A Delsarte–Yudin test of a regular simplex with 23 vertices with all antipodes as a ground state of 1/(r² + 2) on S²¹

N = 46 classical particles lie on the unit sphere in ℝ²², and r is the chord between two. The energy E sums 1/(r² + 2) over all 1035 pairs, and E₀ is its minimum. The candidate is the vectors in ℝ²³ with 1 entry 22 and 22 entries −1, normalized, in the hyperplane of zero sum, together with their negatives.

Bounds are rounded outwards (lower ones down, upper ones up). Unlike other decimals, differences from a bound (also as percentages) use its printed value, and shares of the slack are rounded so that they add up.

Each has squared length 506. Moving j of the positive entries, in C(1, j) C(22, j) ways, lowers the dot product by 529j, so the inner product of the unit vectors is 1 − (23/22)j. The negatives repeat each count with the opposite sign.

With t = x·y = 1 − r²/2, a pair has f(t) = 1/(4 − 2t). The zonal polynomials of S²¹ are P₁ = t, P₂ = (22t² − 1)/21, P₃ = (8t³ − t)/7, P₄ = (208t⁴ − 48t² + 1)/161, … Decimals are calculated from unrounded values, and then rounded.
t | partners n | f | P₂ | P₃ | P₄
−1 | 1 | 1/6 | 1 | −1 | 1
−1/22 | 22 | 11/45 | −1/22 | 17/2662 | 82/14641
1/22 | 22 | 11/43 | −1/22 | −17/2662 | 82/14641
So E/N = ½ Σ n f = 43237/7740. The candidate's structure factors S_k = 1 + Σ n P_k are S₁ = 0, S₂ = 0, S₃ = 0, S₄ = 2990/1331, so it's a 3-design. Any configuration's S_k are sums of squares, and for h = Σ c_k P_k,
2E/N = 46c₀ − h(1) + Σ n (f − h) + Σ_(k≥1) c_k S_k.
A bound needs h ≤ f and c₁, c₂, … ≥ 0.

Interpolating f at its own −1, −1/22, −1/22, 1/22, 1/22 gives Newton coefficients 1/6, 11/135, 242/6075, 5324/261225, 0.010427436, and h = 0.25290111 + 0.12891026 P₁ + 0.061976593 P₂ + 0.02737202 P₃ + 0.0080712365 P₄. It proves E₀/N ≥ 5.577109, and misses the candidate by (c₄S₄)/2 ≈ 0.00907.

In an ideal 3-design, the 45 partners would have Σt = −1, Σt² = 12/11, Σt³ = −1. Gauss quadrature puts them at the roots of 253t² + 231t − 1, that is at −0.9174, 0.0043, with weights 1.3, 43.7. Let h touch f nearby. The divided differences of f at −6/7, −6/7, 0, 0 are
order 0: 7/40, 7/40, 1/4, 1/4
order 1: 49/800, 7/80, 1/8
order 2: 49/1600, 7/160
order 3: 49/3200
Newton's products expand as
t + 6/7 = 6/7 + P₁
(t + 6/7)² = 841/1078 + (12/7) P₁ + (21/22) P₂
(t + 6/7)²t = 6/77 + (337/392) P₁ + (18/11) P₂ + (7/8) P₃
So h = 8891/35200 + (3249/25600) P₁ + (1911/35200) P₂ + (343/25600) P₃. The slack f − h = (49/3200)(t + 6/7)²t²/(2 − t) is nonnegative on [−1, 1). Hence E₀/N ≥ (46c₀ − h(1))/2 = (46 × 8891/35200 − 1431/3200)/2, and
5.585866 ≤ E₀/N ≤ 5.586176.

These bounds differ by 0.000310, which is 0.30% of the 0.105 saved over random positions. Of the slack, 16.8% comes from t = −1, 36.3% from t = −1/22 and 46.9% from t = 1/22. The best of 100 numerical descents has the candidate's energy, to 0.01% of the gap, so its optimality is left open here.

Lower degrees give 5.563 (degree 1, contacts at −0.022) and 5.58522 (degree 2, contacts at −1, 0.002).